Is there a gap in a qubit chain with the move 011 ↔ 110?

Each site of an infinite chain has the states |0⟩, |1⟩, and H = Σhᵢ, where hᵢ acts on 3 consecutive sites as P₁ + P₂, with orthogonal projectors on
P₁: |011⟩ − |110⟩
P₂: the span of |010⟩, |111⟩
Bound Δ, the infimum of the positive spectrum over all finite defects and domain walls between zero-energy states.

Lower bounds on the levels εₘ are rounded down.

The moves conserve the count N(1). Up to period 3, the repeating pattern on which no term acts is 0.

On 4 sites, h₁+h₂ splits the strings on which it acts into connected classes:
0010 (and 3 more with this spectrum): 1
0011 0110 1100: [[1,−1,0], [−1,2,−1], [0,−1,1]]/2, eigenvalues 0, 1/2, 3/2
0111 1101 (and 1 more with this spectrum): [[3,−1], [−1,1]]/2, characteristic polynomial 2x² − 4x + 1, eigenvalues (2 − √2)/2, (2 + √2)/2
1111: 2

On 5 sites, h₁+h₂+h₃ has these classes:
00010 (and 7 more with this spectrum): 1
00011 00110 01100 11000: [[1,−1,0,0], [−1,2,−1,0], [0,−1,2,−1], [0,0,−1,1]]/2, characteristic polynomial x(x − 1)(2x² − 4x + 1), eigenvalues 0, (2 − √2)/2, 1, (2 + √2)/2
00111 01101 11001 (and 1 more with this spectrum): [[3,−1,0], [−1,2,−1], [0,−1,1]]/2, characteristic polynomial (x − 1)(4x² − 8x + 1), eigenvalues (2 − √3)/2, 1, (2 + √3)/2
01010: 2
01011 01110 11010: [[3,−1,0], [−1,4,−1], [0,−1,3]]/2, eigenvalues 1, 3/2, 5/2
01111 11011 11110: [[5,−1,0], [−1,2,−1], [0,−1,5]]/2, characteristic polynomial (2x − 5)(2x² − 7x + 4), eigenvalues (7 − √17)/4, 5/2, (7 + √17)/4
10111 11101: [[3,−1], [−1,3]]/2, eigenvalues 1, 2
11111: 3

Lower bounds. Let εₘ be the least nonzero level of m consecutive terms with open ends. Terms more than 2 apart commute, so their products are ≥ 0, and ‖h‖ ≤ 1. Squaring the block and adding its translates, as Knabe did, then gives Δ ≥ (mεₘ − 2²)/(m − 2), which no length below makes positive. A semidefinite program also looks for a γ for which H² − γH splits into positive m-term pieces and positive distant products, so Δ ≥ γ.
m | largest matrix | εₘ ≥ | in the class of | unknowns in the program | γ | seconds
3 | 4 | 0.1339 | 00111 | 14 | none | 0.02
4 | 6 | 0.0761 | 000111 | 43 | none | 0.02
5 | 10 | 0.0489 | 0000111 | 119 | none | 0.04
6 | 15 | 0.0340 | 00000111 | 321 | none | 0.09
7 | 21 | 0.0250 | 000000111 | – | not run | 0.06
8 | 35 | 0.0192 | 0000000111 | – | not run | 0.1
9 | 56 | 0.0151 | 00000000111 | – | not run | 0.2

Upper bounds. H maps a finite defect in such patterns only to other shapes and positions of it, and any positive level among these is at least Δ (z is the Bloch phase per step, tried at ±1). A search of hundreds of defects for low levels gave these examples:
- …000 1 000… cannot move. On it H = 1.
- …000 11 000… only hops, in steps of 1. On it 2H = 2 − z − z⁻¹. Its rank is 0 at z = 1 but 1 at z = −1. So a band rises continuously from zero, as about 0.50 times the squared change in wave number.

Hence Δ = 0, and no block of any length could give a positive bound.